A one-dimensional mixture of five Bose gases with contact repulsion

Spinless particles fill an infinite line, with ħ = 1, total density 1 and pair potentials λc δ(x − x′). We bound the ground-state energy per particle, E, at λ = 0.05, 0.2, 1 and 10.

Species | Density | Mass | c with A | c with B | c with C | c with D | c with E
A (boson) | 0.2 | 1 | 4 | 3 | 1 | 0 | 2
B (boson) | 0.4 | 1 | 3 | 4 | 1 | 1 | 1
C (boson) | 0.1 | 2 | 1 | 1 | 2 | 2 | 2
D (boson) | 0.2 | 2 | 0 | 1 | 2 | 5 | 3
E (boson) | 0.1 | 1 | 2 | 1 | 2 | 3 | 3

Bounds on E and e(γ) are rounded outwards (lower ones down, upper ones up). Gaps come from the printed numbers.

A Lieb–Liniger gas of density n, inverse mass μ and coupling g has the energy density μn³e(γ)/2, with γ = g/(μn). Here e rises from γ at weak coupling to π²/3, and is enclosed from its integral equation, at the unrounded γ. The lowest state of any symmetry is bosonic, so this is a lower bound for any set of species that share μ and g. Split H into such pieces, where the μ's of those that hold a species add to at most its 1/mass, and the g's of those that hold a pair to at most its λc. The pieces' energies add to a lower bound.

λ | Piece | n | μ | g | γ | e(γ) ≥ | Energy
0.05 | ABCE | 0.8 | 0.32 | 0.05 | 0.195 | 0.1611 | 0.01320
0.05 | CDE | 0.4 | 0.15 | 0.05 | 0.833 | 0.5547 | 0.00266
0.05 | AB | 0.6 | 0.49 | 0.1 | 0.340 | 0.2633 | 0.01393
0.05 | AE | 0.3 | 0.186 | 0.05 | 0.896 | 0.5871 | 0.00147
0.05 | BD | 0.6 | 0.186 | 0.05 | 0.448 | 0.3336 | 0.00670
0.05 | D | 0.2 | 0.164 | 0.15 | 4.57 | 1.695 | 0.00111
So E ≥ 0.0390. Unused coupling: CD 0.05, DE 0.1.
0.2 | ABCE | 0.8 | 0.3 | 0.2 | 0.833 | 0.5547 | 0.04260
0.2 | CDE | 0.4 | 0.199 | 0.2 | 2.51 | 1.215 | 0.00774
0.2 | AB | 0.6 | 0.48 | 0.4 | 1.39 | 0.8161 | 0.04231
0.2 | AE | 0.3 | 0.216 | 0.2 | 3.09 | 1.374 | 0.00401
0.2 | BD | 0.6 | 0.216 | 0.2 | 1.54 | 0.8797 | 0.02052
0.2 | D | 0.2 | 0.085 | 0.6 | 35.3 | 2.947 | 0.00100
So E ≥ 0.1181. Unused coupling: CD 0.2, DE 0.4.
1 | ABCE | 0.8 | 0.33 | 1 | 3.79 | 1.539 | 0.1300
1 | CDE | 0.4 | 0.167 | 0.99 | 14.8 | 2.564 | 0.0137
1 | AB | 0.6 | 0.44 | 2 | 7.58 | 2.104 | 0.1000
1 | AE | 0.3 | 0.223 | 0.66 | 9.87 | 2.301 | 0.0069
1 | BD | 0.6 | 0.223 | 1 | 7.47 | 2.093 | 0.0504
1 | DE | 0.3 | 0.109 | 0.344 | 10.5 | 2.346 | 0.0035
1 | A | 0.2 | 0.007 | 0.34 | 243 | 3.236 | 0.0001
1 | C | 0.1 | 0.003 | 0.01 | 33.3 | 2.929 | 4×10⁻⁶
1 | D | 0.2 | 0.001 | 2.666 | 13300 | 3.288 | 0.00001
1 | E | 0.1 | 0.171 | 0.006 | 0.351 | 0.2705 | 0.00002
So E ≥ 0.304. Unused coupling: AE 0.34, CD 1.01, CE 0.01, DE 1.666.
10 | ABCE | 0.8 | 0.5 | 8.3 | 20.8 | 2.741 | 0.3508
10 | ABE | 0.7 | 0.14 | 1.66 | 16.9 | 2.639 | 0.0634
10 | AB | 0.6 | 0.24 | 20 | 139 | 3.197 | 0.0829
10 | AE | 0.3 | 0.106 | 5.7 | 179 | 3.217 | 0.0046
10 | BD | 0.6 | 0.12 | 10 | 139 | 3.197 | 0.0414
10 | DE | 0.3 | 0.254 | 14.3 | 188 | 3.220 | 0.0110
10 | A | 0.2 | 0.014 | 4.34 | 1550 | 3.281 | 0.0002
10 | D | 0.2 | 0.126 | 25.7 | 1020 | 3.277 | 0.0017
So E ≥ 0.556. Unused coupling: AB 0.04, AC 1.7, AE 4.34, BB 0.04, BC 1.7, BE 0.04, CC 11.7, CD 20, CE 11.7, DE 15.7, EE 0.04.

From above, a group of species shares one Lieb–Liniger wavefunction, with μ averaged over its particles and g over its pairs. Groups that overlap are independent, and add the mean field λc n n′ for each two of their species. Separate domains divide the line; n is then the density inside one, and its energy is weighted by its share.

λ | Group | Domain (share) | n | μ | g | γ | e(γ) ≤ | Energy
0.05 | AB | 1 (1) | 0.6 | 1 | 8/45 | 0.296 | 0.2336 | 0.02523
0.05 | CDE | 1 (1) | 0.4 | 0.625 | 0.153125 | 0.613 | 0.4331 | 0.00866
Mean field adds 0.01100, so E ≤ 0.0449.
0.2 | A | 1 (0.37) | 20/37 | 1 | 0.8 | 1.48 | 0.8542 | 0.02496
0.2 | D | 1 (0.37) | 20/37 | 0.5 | 1 | 3.70 | 1.521 | 0.02222
0.2 | B | 2 (0.63) | 40/63 | 1 | 0.8 | 1.26 | 0.7604 | 0.06131
0.2 | CE | 2 (0.63) | 20/63 | 0.75 | 0.45 | 1.89 | 1.012 | 0.00765
Mean field adds 0.02540, so E ≤ 0.1416.
1 | A | 1 (0.34) | 10/17 | 1 | 4 | 6.80 | 2.020 | 0.0699
1 | D | 1 (0.34) | 10/17 | 0.5 | 5 | 17.0 | 2.642 | 0.0457
1 | B | 2 (0.66) | 20/33 | 1 | 4 | 6.60 | 1.996 | 0.1466
1 | CE | 2 (0.66) | 10/33 | 0.75 | 2.25 | 9.90 | 2.304 | 0.0159
Mean field adds 0.1212, so E ≤ 0.400.
10 | A | 1 (0.29) | 20/29 | 1 | 40 | 58.0 | 3.075 | 0.1463
10 | D | 1 (0.29) | 20/29 | 0.5 | 50 | 145 | 3.201 | 0.0761
10 | BE | 2 (0.61) | 50/61 | 1 | 30 | 36.6 | 2.959 | 0.4970
10 | C | 3 (0.1) | 1 | 0.5 | 20 | 40.0 | 2.985 | 0.0746
So E ≤ 0.794.

Method | λ = 0.05 | λ = 0.2 | λ = 1 | λ = 10
E ≥, pieces of one species (0.04 s per λ) | 0.0173 | 0.0460 | 0.093 | 0.123
E ≥, pieces of up to two species (0.2 s) | 0.0339 | 0.0985 | 0.238 | 0.362
E ≥, pieces of up to three species (0.3 s) | 0.0386 | 0.1164 | 0.297 | 0.515
E ≥, pieces of up to four species (0.3 s) | 0.0390 | 0.1181 | 0.304 | 0.556
E ≥, pieces of up to five species (0.3 s) | 0.0390 | 0.1181 | 0.304 | 0.556
E ≤, all independent | 0.0464 | 0.1621 | 0.674 | 5.924
E ≤, one group | 0.0473 | 0.1608 | 0.528 | 1.207
E ≤, all apart | 0.0773 | 0.2458 | 0.691 | 1.245
E ≤, best grouping | 0.0449 | 0.1416 | 0.400 | 0.794
best gap/upper bound | 13% | 17% | 24% | 30%